Testing eight moments of two qubits

X, Y, Z are Pauli matrices. Does any state have these means?
  (a) ⟨X₁⟩ = 0.1, ⟨X₂⟩ = 0, ⟨Z₁⟩ = 0, ⟨X₁X₂⟩ = −0.6, ⟨X₁Z₂⟩ = −0.8, ⟨Y₁Y₂⟩ = −1, ⟨Z₁X₂⟩ = 1, ⟨Z₁Z₂⟩ = −0.6
  (b) ⟨X₁⟩ = 1, ⟨X₂⟩ = 0.8, ⟨Z₁⟩ = 0, ⟨X₁X₂⟩ = 0.8, ⟨X₁Z₂⟩ = 0.8, ⟨Y₁Y₂⟩ = −0.1, ⟨Z₁X₂⟩ = 0.2, ⟨Z₁Z₂⟩ = −0.1
  (c) ⟨X₁⟩ = −0.8, ⟨X₂⟩ = −1, ⟨Z₁⟩ = 0.6, ⟨X₁X₂⟩ = 0.8, ⟨X₁Z₂⟩ = 0, ⟨Y₁Y₂⟩ = 0, ⟨Z₁X₂⟩ = −0.6, ⟨Z₁Z₂⟩ = −0.2
  (d) ⟨X₁⟩ = −0.8, ⟨X₂⟩ = 0.8, ⟨Z₁⟩ = 0, ⟨X₁X₂⟩ = −1, ⟨X₁Z₂⟩ = 0.1, ⟨Y₁Y₂⟩ = 0.7, ⟨Z₁X₂⟩ = 0, ⟨Z₁Z₂⟩ = 0.6

(a) For A = x₁ + x₂·X₁ + x₃·iY₁ + x₄·X₁X₂ + x₅·Z₁Z₂ with real x, every state has ⟨A†A⟩ = xᵀMx ≥ 0. Here Mᵢⱼ is the real part of ⟨Oᵢ†Oⱼ⟩, for the operators O in A:
  M₁₁ = 1; M₁₂ = ⟨X₁⟩; M₁₃ = 0; M₁₄ = ⟨X₁X₂⟩; M₁₅ = ⟨Z₁Z₂⟩
  M₂₂ = 1; M₂₃ = −⟨Z₁⟩; M₂₄ = ⟨X₂⟩; M₂₅ = 0
  M₃₃ = 1; M₃₄ = −⟨Z₁X₂⟩; M₃₅ = ⟨X₁Z₂⟩
  M₄₄ = 1; M₄₅ = −⟨Y₁Y₂⟩
  M₅₅ = 1
With the given numbers, M = [[1, 0.1, 0, −0.6, −0.6], [0.1, 1, 0, 0, 0], [0, 0, 1, −1, −0.8], [−0.6, 0, −1, 1, 1], [−0.6, 0, −0.8, 1, 1]]. No principal 2 × 2 minor is negative. Completing squares,
  10xᵀMx = (1/10)(x₁ + 10x₂)² + (2/5)(5x₃ − 5x₄ − 4x₅)² + (2/45)(−15x₁ + 5x₄ + 9x₅)² − (1/90)(3x₁ + 80x₄)² + 70x₄².

The squared forms are independent, so a negative coefficient makes xᵀMx negative for some x, and no state has these means. For example, A = 1 + iY₁ + X₁X₂ demands 3 + 2⟨X₁X₂⟩ − 2⟨Z₁X₂⟩ ≥ 0, but 3 + 2·(−0.6) − 2 = −0.2.

(b) With the given numbers, M = [[1, 1, 0, 0.8, −0.1], [1, 1, 0, 0.8, 0], [0, 0, 1, −0.2, 0.8], [0.8, 0.8, −0.2, 1, 0.1], [−0.1, 0, 0.8, 0.1, 1]]. Completing squares,
  10xᵀMx = (2/5)(5x₁ + 5x₂ + 4x₄)² + (2/5)(5x₃ − x₄ + 4x₅)² + (1/80)(16x₄ + 13x₅)² + (1/9520)(−80x₁ + 119x₅)² − (80/119)x₁².

No state has these means: A = 2 − X₁ − iY₁ − X₁X₂ + Z₁Z₂ demands 8 − 4⟨X₁⟩ − 4⟨X₁X₂⟩ + 4⟨Z₁Z₂⟩ − 2⟨Z₁⟩ + 2⟨X₂⟩ − 2⟨Z₁X₂⟩ − 2⟨X₁Z₂⟩ + 2⟨Y₁Y₂⟩ ≥ 0, but 8 − 4 − 4·0.8 + 4·(−0.1) + 2·0.8 − 2·0.2 − 2·0.8 + 2·(−0.1) = −0.2.

(c) With the given numbers, M = [[1, −0.8, 0, 0.8, −0.2], [−0.8, 1, −0.6, −1, 0], [0, −0.6, 1, 0.6, 0], [0.8, −1, 0.6, 1, 0], [−0.2, 0, 0, 0, 1]]. Completing squares,
  5xᵀMx = (1/5)(−x₁ + 5x₅)² + (1/5)(−3x₂ + 5x₃ + 3x₄)² + (1/5)(−5x₁ + 4x₂ − 4x₄)² − (1/5)x₁².

No state has these means: A = 5 + 3X₁ + 4iY₁ − 3X₁X₂ + Z₁Z₂ demands 60 + 30⟨X₁⟩ − 30⟨X₁X₂⟩ + 10⟨Z₁Z₂⟩ − 24⟨Z₁⟩ − 18⟨X₂⟩ + 24⟨Z₁X₂⟩ + 8⟨X₁Z₂⟩ + 6⟨Y₁Y₂⟩ ≥ 0, but 60 + 30·(−0.8) − 30·0.8 + 10·(−0.2) − 24·0.6 − 18·(−1) + 24·(−0.6) = −0.8.

(d) With the given numbers, M = [[1, −0.8, 0, −1, 0.6], [−0.8, 1, 0, 0.8, 0], [0, 0, 1, 0, 0.1], [−1, 0.8, 0, 1, −0.7], [0.6, 0, 0.1, −0.7, 1]]. Completing squares,
  10xᵀMx = (1/10)(10x₃ + x₅)² + (2/5)(−4x₁ + 5x₂ + 4x₄)² + (2/5)(3x₁ − 3x₄ + 5x₅)² − (1/10)(10x₄ + x₅)² + 10x₄².

No state has these means: A = 2X₁ − 3X₁X₂ − 2Z₁Z₂ demands 17 − 12⟨X₂⟩ − 12⟨Y₁Y₂⟩ ≥ 0, but 17 − 12·0.8 − 12·0.7 = −1.